Relaxation rate of a birth–death process with saturable gain

A count n = 0, 1, 2, … rises by one at rate b(n) = 6(n + 1)/(n + 2) (saturable gain) and falls by one at rate d(n) = n + 16n/(n + 1) (decay + Michaelis–Menten removal). Bound the generator's gap Δ, with no cut-off on n.

Bounds are rounded outwards (lower ones down, upper ones up), and the constant B in Hardy's inequality is rounded up. Percentages come from the printed bounds.

For any observable f, the differences f(n+1) − f(n) decay under a tridiagonal matrix whose row n is −d(n), a(n) = b(n) + d(n+1), −b(n+1). Constants drop out, so its lowest level is Δ. A positive trial vector with successive ratios v(n) gives Chen's Barta-type bound Δ ≥ inf κ(n), κ = a(n) − d(n)/v(n−1) − b(n+1)v(n).
With v = 1, κ = (n³ + 6n² + 21n + 48)/[(n + 2)(n + 1)(n + 3)], and runs 8, 19/6, 61/30, 1.6, 1.39, 107/84, …. Its infimum is the limit n → ∞, so Δ ≥ 1.
With v = 3/2, κ = (n⁴ + 16n³ + 64n² + 93n + 108)/[3(n + 2)(n + 1)(n + 3)], and runs 6, 47/12, 347/90, 4.1, 4.42, 4.76, …. Its least value is at n = 2, so Δ ≥ 347/90.

From π(n+1)/π(n) = b(n)/d(n+1), the equilibrium π runs 0.675, 0.225, 0.071, 0.021, 0.0061, …, with median 0. Hardy's inequality gives Δ ≥ 1/(4B), where B is the largest product of a tail's probability and the resistance Σ1/(πb) between it and the median. From the unrounded π, the largest is 0.1006 × 1.606 for n ≥ 2. So Δ ≥ 1/(4 × 0.162) ≥ 1.54.

To force κ ≥ x, take p(n) = b(n+1)v(n) from the pivots p(n) = a(n) − x − b(n)d(n)/p(n−1):
n | b | d | a | p at x = 4.4, rounded down | at 4.6, up
0 | 3 | 0 | 12 | 7.6 | 7.4
1 | 4 | 9 | 50/3 | 7.52 | 7.21
2 | 4.5 | 38/3 | 19.5 | 7.52 | 7
3 | 4.8 | 15 | 21.6 | 7.62 | 6.72
4 | 5 | 16.8 | 70/3 | – | 6.24
5 | 36/7 | 55/3 | 174/7 | – | 5.15
6 | 5.25 | 138/7 | 26.25 | – | 1.56
7 | 16/3 | 21 | 248/9 | – | −48.8
As p(3) ≥ (3/2)b(4), continue with v = 3/2. Then κ(4 + j) − 4.4 ≥ (5j⁴ + 94j³ + 572j² + 1083j + 60)/[15(j + 6)(j + 5)(j + 7)] ≥ 0, so Δ ≥ 4.4. The pivot −48.8 shows that a finite block has a level at or below 4.6, so Δ ≤ 4.6.

The same two tests, with x optimized:
pivots kept | tail v | Δ ≥ | Δ ≤ | width over the best upper bound | seconds
2 | 13/8 | 3.90 | 7.90 | 89% | 0.1
4 | 3/2 | 4.419 | 5.37 | 21% | 0.1
6 | 11/8 | 4.496 | 4.73 | 5.2% | 0.1
9 | 9/7 | 4.50914 | 4.528 | 0.42% | 0.1
11 | 5/4 | 4.50988 | 4.5124 | 0.056% | 0.1
13 | 6/5 | 4.50998 | 4.51023 | 0.0055% | 0.1
15 | 6/5 | 4.50998 | 4.51001 | <0.001% | 0.1

So 4.50998 ≤ Δ ≤ 4.51001, a width of under 0.001% of the upper bound. Hardy reaches 34% of that bound, and v = 3/2 reaches 85%. The test function n has ⟨b⟩/Var n ≈ 3.39/0.645, about 1.17 times that bound (uncertified).